Barta bounds for the 6gδ level of FBe¹²⁺ at R = 3

An electron in ℝ³ has H = −½Δ − 9/r_A − 4/r_B in atomic units, with A and B fixed 3 apart. With ξ = (r_A+r_B)/3 and η = (r_B−r_A)/3, 6gδ is ρ²e^(2iφ)f(ξ)g(η), in cylindrical ρ and φ, where f has one node and g has 2 nodes. We enclose its energy E without any integral.

Bounds are rounded outwards (lower ones down, upper ones up). Gaps come from the printed bounds.

For E = −(2/9)p², 2r_Ar_B(H−E) acts on fg as the sum of
X = −(ξ²−1)∂² − 6ξ∂ + p²(ξ²−1) − 39ξ and Y = −(1−η²)∂² + 6η∂ + p²(1−η²) − 15η.
X's second eigenvalue α and Y's third β grow with p and cancel at 6gδ, so α + β ≥ 0 at some p proves E ≥ −(2/9)p². Barta's inequality, applied between the nodes, keeps them within the ranges of Xf/f and Yg/g for trial functions with the right numbers of nodes. These ratios have poles unless Xf and Yg vanish at the nodes.

From below, take p = 3.1985, t = (ξ−1)/(ξ+1) in [0,1), and f = (ξ+1)^(3.0967) e^(−3.1985ξ)h(t). Then Xf/f has the term (6.397×6.0967 − 39)ξ ≥ 0.0005899, and the rest is −29.0997 − 15.7830t − [t(1−t)²h″ + (3 − 8.6006t − 7.1934t²)h′]/h. Put h = (t−0.29538)exp(∫v dt) with v ≈ 0.5730, which makes Xf vanish at 0.29538. That makes the rest
−20.6623 − 2.0362t + 3.6325t² − 0.3283t³,
whose turning and end values are −20.6623 at t = 0, −20.9553 at 0.29 and −19.3944 at 1. Adding the ξ term's 0.0005899, α ≥ −20.955.
Put g = (η−0.0011)(η−0.6564)exp(∫v dη) with v = ℓ + (η−0.0011)(η−0.6564)(−0.1889), where ℓ ≈ 1.5286 + 0.6175η has the least degree that makes Yg vanish at 0.0011 and 0.6564. Then Yg/g = 10.2304 − 15η − 10.2304η² − (1−η²)(3.0780 + 1.8895η − 0.0274η² − 0.2802η³ + 0.0357η⁴) + 6η(1.5285 + 0.7417η − 0.1889η²) − (−13.8240 − 7.6821η − 2.7183η² + 0.7556η³), the last bracket coming from differentiating the factor (η−0.0011)(η−0.6564). That is
20.9764 − 0.0363η + 0.0433η² + 0.2807η³ − 0.0631η⁴ − 0.2802η⁵ + 0.0357η⁶,
whose turning and end values are 21.0281 at η = −1, 20.9623 at −0.74, 20.9839 at −0.27, 20.9727 at 0.17, 21.0118 at 0.75 and 20.9564 at 1. So β ≥ 20.956, α + β ≥ 0.001, and E ≥ −(2/9)(3.1985)² ≥ −2.2735. Here and below, coefficients are shown rounded, but each step and value uses the exact ones.

From above, take p = 3.172, and f = (ξ+1)^(3.1475) e^(−3.172ξ)h(t). Then Xf/f has the term (6.344×6.1475 − 39)ξ ≤ −0.00026, and the rest is −29.4102 − 16.2018t − [t(1−t)²h″ + (3 − 8.393t − 7.295t²)h′]/h. Put h = (t−0.29833)exp(∫v dt) with v ≈ 0.5213, which makes Xf vanish at 0.29833. That makes the rest
−20.9182 − 3.0288t + 3.3040t² − 0.2718t³,
whose turning and end values are −20.9182 at t = 0, −21.6411 at 0.49 and −20.9149 at 1. Adding the ξ term's −0.00026, α ≤ −20.915.
Put g = (η−0.0002)(η−0.6556)exp(∫v dη) with v = ℓ + (η−0.0002)(η−0.6556)(−0.1794), where ℓ ≈ 1.5263 + 0.6061η has the least degree that makes Yg vanish at 0.0002 and 0.6556. Then Yg/g = 10.0616 − 15η − 10.0616η² − (1−η²)(3.0531 + 1.8503η − 0.0239η² − 0.2597η³ + 0.0322η⁴) + 6η(1.5262 + 0.7237η − 0.1794η²) − (−13.8633 − 7.6176η − 2.6595η² + 0.7176η³)
= 20.8717 − 0.0753η + 0.0172η² + 0.3160η³ − 0.0560η⁴ − 0.2597η⁵ + 0.0322η⁶,
whose turning and end values are 20.8841 at η = −1, 20.8516 at −0.82, 20.8876 at −0.31, 20.8581 at 0.29, 20.8850 at 0.78 and 20.8461 at 1. So β ≤ 20.888, α + β ≤ −0.027, and E ≤ −(2/9)(3.172)² ≤ −2.235.

At p = 3.1985, α's floor −20.955 becomes −25.22 with the node 0.29538 at 0.28538 and −22.31 with the node 0.29538 at 0.30538. At p = 3.1985, β's floor 20.956 becomes 18.83 with the node 0.0011 at −0.0489, 15.49 with the node 0.0011 at 0.0511, 11.47 with the node 0.6564 at 0.6064, 15.75 with the node 0.6564 at 0.7064 and 19.14 without the coefficient −0.1889. Without (ξ+1)^(3.0967), Xf/f would fall like −19.809ξ and give no bound.

Tuning p, the nodes and the polynomials in the two exponents, of the listed degrees in t and η, gives these bounds on E. It starts from a fit to the finite-difference results below. The slack is how far the floors lie under α and β at the true p.
degrees | lower | upper | gap/(−E) | slack under α, β | time
1, 2 | −2.308 | −2.217 | 4.0% | 0.09, 0.6 | 70 ms
1, 3 | −2.273 | −2.237 | 1.6% | 0.09, 0.01 | 70 ms
2, 4 | −2.2685 | −2.2655 | 0.13% | 0.02, 0.008 | 60 ms
2, 5 | −2.2682 | −2.2662 | 0.088% | 0.02, 0.002 | 60 ms
3, 6 | −2.26695 | −2.26679 | 0.0071% | 0.0002, 0.0001 | 80 ms
4, 8 | −2.2669308 | −2.2669250 | 0.00026% | 5×10⁻⁵, 9×10⁻⁶ | 0.1 s

Finite differences, uncertified, give E ≈ −2.26693 and α = −β ≈ −20.96, with f vanishing at t ≈ 0.296 and g vanishing at η ≈ 0.001 and 0.656.